Is there a gap in a qubit chain with the move 001 ↔ 010?

Each site of an infinite chain has the states |0⟩, |1⟩, and H = Σhᵢ, where hᵢ acts on 3 consecutive sites as P₁ + 2P₂, with orthogonal projectors on
P₁: 2|001⟩ − 3|010⟩
P₂: |110⟩
Bound Δ, the infimum of the positive spectrum over all finite defects and domain walls between zero-energy states.

All bounds are rounded outwards (lower ones down, upper ones up). The percentage width comes from the printed bounds, as does the percentage after “at least”, which is rounded down.

The moves conserve the count N(1). Up to period 3, the repeating patterns on which no term acts are 0 and 1.

Upper bounds. H maps a finite defect in such patterns only to other shapes and positions of it, and any positive level among these is at least Δ (z is the Bloch phase per step, tried at ±1). A search of hundreds of defects for low levels gave these examples:
- …111 00111 000… and …111 01011 000… form a closed class, which stays in place. On it 13H = [[56,−6], [−6,61]]. Here the lowest level is 4.
- …111 000… cannot move. On it H = 2.
- …000 1 000… only hops, in steps of 1. On it 13H = 13 − 6z − 6z⁻¹. At z = 1 this is 1/13.
- …000 111… reaches more than 1000 shapes. Keeping 3, 10, 40, 200, 1000 of them, always adding the narrowest neighbour (widths up to 3, 5, 7, 10, 12), and minimizing ⟨H²⟩/⟨H⟩, which ignores zero modes, gives Δ ≤ 0.286, 0.0897, 0.0312, 0.0175, 0.01634.

On 4 sites, h₁+h₂ splits the strings on which it acts into connected classes:
0001 0010 0100: [[4,−6,0], [−6,13,−6], [0,−6,9]]/13, eigenvalues 0, 7/13, 19/13
0011 0101 (and 1 more with this spectrum): [[4,−6], [−6,9]]/13, eigenvalues 0, 1
0110 (and 3 more with this spectrum): 2

On 5 sites, h₁+h₂+h₃ has these classes:
00001 00010 00100 01000: [[4,−6,0,0], [−6,13,−6,0], [0,−6,13,−6], [0,0,−6,9]]/13, characteristic polynomial x(x − 1)(169x² − 338x + 97), eigenvalues 0, (13 − 6√2)/13, 1, (13 + 6√2)/13
00011 00101 00110 01001 01010: [[4,−6,0,0,0], [−6,13,0,−6,0], [0,0,30,0,−6], [0,−6,0,13,−6], [0,0,−6,−6,18]]/13, eigenvalues 0.0142, 0.546, 1.21, 1.70, …
00111 01011 (and 1 more with this spectrum): [[4,−6], [−6,9]]/13, eigenvalues 0, 1
01100 (and 8 more with this spectrum): 2
10001 10010 10100: [[4,−6,0], [−6,13,−6], [0,−6,9]]/13, eigenvalues 0, 7/13, 19/13
11001 11010: [[30,−6], [−6,35]]/13, eigenvalues 2, 3

Lower bounds. Let εₘ be the least nonzero level of m consecutive terms with open ends. Terms more than 2 apart commute, so their products are ≥ 0, and ‖h‖ ≤ 2. Squaring the block and adding its translates, as Knabe did, then gives Δ ≥ (mεₘ − 2² × 2)/(m − 2), which no length below makes positive. More flexibly, a semidefinite program makes Σᵢⱼhᵢhⱼ/(m − |i − j|) − γΣhᵢ/m + Y⊗1 − 1⊗Y ≥ 0 on the block, where Y acts on the excited states of m − 1 terms, within each class of strings that they connect. Over all translates Y cancels and only distant products are missing, so H² ≥ γH and Δ ≥ γ.
m | largest matrix | εₘ ≥ | in the class of | unknowns in Y | γ | seconds
3 | 5 | 0.0141 | 00011 | 9 | fails (≈ −0.89) | 0.02
4 | 9 | 0.0141 | 000111 | 38 | fails (≈ −0.69) | 0.04
5 | 14 | 0.0141 | 0001111 | 127 | 0.0108 | 0.2
6 | 28 | 0.0141 | 00011111 | 405 | 0.0152 | 0.6
7 | 48 | 0.0141 | 000111111 | 1265 | 0.01591 | 2
8 | 90 | 0.0141 | 0001111111 | 4135 | 0.01603 | 17
9 | 165 | 0.0141 | 00011111111 | – | not run | 0.3

What mattered at m = 7. Each version of that inequality is limited by a worst block state (uncertified), whose products at distance 0, 1, … add up to about the best γ, in units of its energy. With Y = 0 it has 27, 27, 23, 23, ≈0, ≈0, ≈0% of its energy on successive terms (averaged over degenerate states), whereas Y forces equal shares.
version | % of its energy in the leading parts of h | products by distance | γ
Y = 0 | P₁: 91, P₂: 9 | 1.089, −0.044, −1.444, ≈0, ≈0, ≈0, ≈0 | none
no products beyond distance 2 | P₁: 95, P₂: 5 | 1.051, −0.248, −0.868 | none
full | P₁: 94, P₂: 6 | 1.0587, −0.2085, −0.8845, 0.0400, 0.0095, 0.0007, 0.0001 | 0.01591

So 0.01603 ≤ Δ ≤ 0.01634, a width of 1.9% of the upper bound. The level ε₉ ≤ 0.0142, with 27, 28, 23, 22, ≈0, ≈0, ≈0, ≈0, ≈0% of its energy on successive terms (averaged over its degenerate states), lies at least 11% below Δ: the ends put it inside the bulk gap.